The ground-state spin of Ni₈ as a cubane with a dangling site on each vertex

All 8 sites are Ni²⁺ (s = 1). H = Σ J Sᵢ·Sⱼ over 10 bonds (model values, cm⁻¹):
J = 20 on 1–2, 1–3, 1–4, 2–3, 2–4, 3–4
J = −4 on 1–5, 2–6, 3–7, 4–8
Without diagonalizing, which total spin from 0 to 8 has the least energy E(S)? M is the total Sᶻ.

Bounds are rounded outwards (lower ones down, upper ones up). Differences and the percentage come from the printed bounds.

Lieb–Mattis fails on the loop 1–2–3–1, with its 3 antiferromagnetic bonds. A best collinear state turns 2, 3, 6, 7 down and frustrates 1–4, 2–3, for an energy −136 + 2×40 = −56 and |M| = 0.

S(A) sums the spins on the sites A, and a ⊗ b → c gives the sizes of two spins and of their sum. In a coupled state Sᵢ acts as gᵢS(A) (projection theorem), with g = 1 at first. Joining A to B adds the energy K times the product S(A)·S(B), where K = Σ J gᵢgⱼ over the bonds between them:
  Align S(2,5) to 2: g = 1/2.
  Align S(3,4) to 2: g = 1/2, inner bonds 20×1 = 20.
  Align S(7,8) to 2: g = 1/2.
  S₆ with S(7,8), 1 ⊗ 2 → 1: product (2 − 2 − 6)/2 = −3, K = 0, energy 0; g scales by (2 − 3)/2 = −1/2 and 3/2.
  S₁ with S(3,4), 1 ⊗ 2 → 1: product (2 − 2 − 6)/2 = −3, K = 2×20×(1/2) = 20, energy −60; g scales by (2 − 3)/2 = −1/2 and 3/2.
  S(1,3,4) with S(2,5), 1 ⊗ 2 → 1: product (2 − 2 − 6)/2 = −3, K = 20×(−1/2)×(1/2) − 4×(−1/2)×(1/2) + 2×20×(1/2)×(3/4) = 11, energy −33; g scales by (2 − 3)/2 = −1/2 and 3/2.
  S(1…5) with S(6,7,8), 1 ⊗ 1 → 0: product (0 − 2 − 2)/2 = −2, K = −4×(−1/2)×(3/4) − 2×4×(−3/8)×(3/4) = 3.75, energy −7.5.
So min E ≤ 20 − 60 − 33 − 7.5 = −80.5, with S = 0. A matrix-product state certifies E(0) ≤ −87.186. Any sector with a lower bound above that is out.

Split H − 20M into solvable pieces, whose minima add up to a lower bound. M′ is a piece's own M:
  −4 S₁·S₅ is least at 1 ⊗ 1 → 2: 4×(−1) = −4; likewise S₂·S₆, S₃·S₇ and S₄·S₈
  10 S(1,2,3,4)² − 20M′ is least at spin 0: 10×0 − 20×0 = 0
The pieces' fields total 20 on 1, 2, 3, 4; 0 on 5, 6, 7, 8. The field missing on single spins costs at most 4×20×1 = 80. Subtract the squares' s(s+1) terms, 80. The sum is −4×4 − 80 − 80 = −176, so at M = S, E(S) ≥ −176 + 20S. That reaches −87.186 at S ≈ 4.44, and excludes S ≥ 5.

A moment bound minimizes ⟨H⟩ requiring only ⟨O†O⟩ ≥ 0 for spin polynomials O of a given degree (at degree 3, scalars and vectors on connected sites), and that S² acts as S(S+1) in the moments used. Optimality adds two facts about a sector's lowest state: ⟨[H, Sᵢ·Sⱼ×Sₖ]⟩ = 0, and ⟨[O, [H, O]]⟩ ≥ 0 for O = Σ c Sᵢ·Sⱼ. Certified bounds on E(S) (costs are for S = 0), with a dash where one wasn't run:
S | multiplets | degree 1 (4 moments, <0.1 s) ≥ | degree 2 (36, <0.1 s) ≥ | + optimality (36, <0.1 s) ≥ | + degree 3 (83, 0.2 s) ≥ | trial ≤
0 | 91 | −112.001 | −88.053 | −88.053 | −87.564 | −87.186
1 | 232 | −111.156 | −87.686 | −87.675 | −87.198 | −86.621
2 | 280 | −109.395 | −86.932 | – | – | –
3 | 238 | −106.542 | −85.735 | – | – | –
4 | 154 | −102.216 | −82.821 | – | – | –
The spins not listed are already excluded.

Degree 1 removes none; degree 2 removes S = 2, 3 and 4; optimality removes none; degree 3 removes none. E(0) is enclosed to 0.378 cm⁻¹ (0.43% of 87.186). The bounds don't decide between S = 0 and 1. The trial energy for S = 1 is 0.565 cm⁻¹ above that for 0, and E(1) is enclosed to 0.577.

Uncertified, symmetrized ⟨Sᵢ·Sⱼ⟩ at S = 0 in the last relaxation (trial state in brackets), for one bond of each symmetry class: −0.63 (−0.63) on 1–2, 0.73 (0.71) on 1–5.